A pentagon in the magnetic field B = 1

The vertices are (0, 0), (9, 0), (8, 3), (1, 3) and (0, 1). Bound the lowest eigenvalue λ₁ of the continuum (−i∇ − A)², with curl A = B and hard walls.

Bounds, including that on |A|, are rounded outwards (lower ones down, upper ones up). Percentages come from the printed bounds.

The flux is 1×24.5/2π = 3.90 quanta. Take A = B(−0.9y + 1.3, 0.1x − 0.5).

corner | A/B | squared
(0, 0) | (1.3, −0.5) | 1.94
(9, 0) | (1.3, 0.4) | 1.85
(8, 3) | (−1.4, 0.3) | 2.05
(1, 3) | (−1.4, −0.4) | 2.12
(0, 1) | (0.4, −0.5) | 0.41

So |A| ≤ 1.46B, and by the triangle inequality no √λₙ moves faster than 1.46 per unit of B. If the bound so carried for level n exceeds Ritz value n − 1, Lehmann–Goerisch restores tight lower bounds below n. Each step thus spends at least one level. At B = 0, where Lehmann–Goerisch starts the chain from Liu's bound on a higher level, 1.2484 ≤ λ₁ ≤ 1.2485. Each row carries one bound to the next field, checks it against the Ritz value below it, and encloses λ₁ there.

at the old B | new B | carried bound | Ritz | λ₁
λ₂₀ ≥ 13.13 | 0.06 | (√13.13 − 0.0876)² ≥ 12.50 | λ₁₉ ≤ 12.32 | 1.249 to 1.250
λ₁₉ ≥ 12.20 | 0.11 | (√12.20 − 0.073)² ≥ 11.69 | λ₁₈ ≤ 11.58 | 1.251 to 1.252
λ₁₈ ≥ 11.47 | 0.14 | (√11.47 − 0.0438)² ≥ 11.17 | λ₁₇ ≤ 11.06 | 1.253 to 1.254
λ₁₆ ≥ 10.83 | 0.16 | (√10.83 − 0.0292)² ≥ 10.63 | λ₁₅ ≤ 10.49 | 1.254 to 1.256
λ₁₅ ≥ 10.43 | 0.19 | (√10.43 − 0.0438)² ≥ 10.14 | λ₁₄ ≤ 10.06 | 1.257 to 1.258
λ₁₄ ≥ 9.983 | 0.25 | (√9.983 − 0.0876)² ≥ 9.437 | λ₁₃ ≤ 9.389 | 1.264 to 1.265
λ₁₃ ≥ 9.296 | 0.3 | (√9.296 − 0.073)² ≥ 8.856 | λ₁₂ ≤ 8.734 | 1.271 to 1.272
λ₁₂ ≥ 8.705 | 0.42 | (√8.705 − 0.1752)² ≥ 7.701 | λ₁₁ ≤ 7.639 | 1.293 to 1.294
λ₁₁ ≥ 7.610 | 0.47 | (√7.610 − 0.073)² ≥ 7.212 | λ₁₀ ≤ 7.134 | 1.304 to 1.305
λ₁₀ ≥ 7.116 | 0.59 | (√7.116 − 0.1752)² ≥ 6.211 | λ₉ ≤ 6.154 | 1.336 to 1.337
λ₉ ≥ 6.141 | 0.63 | (√6.141 − 0.0584)² ≥ 5.854 | λ₈ ≤ 5.803 | 1.348 to 1.349
λ₈ ≥ 5.789 | 0.69 | (√5.789 − 0.0876)² ≥ 5.375 | λ₇ ≤ 5.303 | 1.367 to 1.368
λ₇ ≥ 5.298 | 0.74 | (√5.298 − 0.073)² ≥ 4.967 | λ₆ ≤ 4.907 | 1.385 to 1.386
λ₆ ≥ 4.904 | 0.83 | (√4.904 − 0.1314)² ≥ 4.339 | λ₅ ≤ 4.322 | 1.419 to 1.420
λ₅ ≥ 4.305 | 1 | (√4.305 − 0.2482)² ≥ 3.336 | λ₄ ≤ 3.215 | 1.49500 to 1.49501

After 15 steps with 696 quintic functions (4.2 s), 1.49500 ≤ λ₁ ≤ 1.49501, a width of 0.0041% of the magnetic shift, which is about 1.49501 − 1.2484 = 0.24661. Also 1.844 ≤ λ₂ ≤ 1.845 and 2.421 ≤ λ₃ ≤ 2.422. The Landau bound λ₁ ≥ B reaches 67% of λ₁, and the diamagnetic bound, which is the field-free 1.2484, reaches 84%. Uncertified, the field-free state has the position covariance C ≈ [2.14, 0.003; 0.003, 0.294], so its shift B² det C/tr C ≈ 0.258 in the best linear gauge is 1.05 times the true one.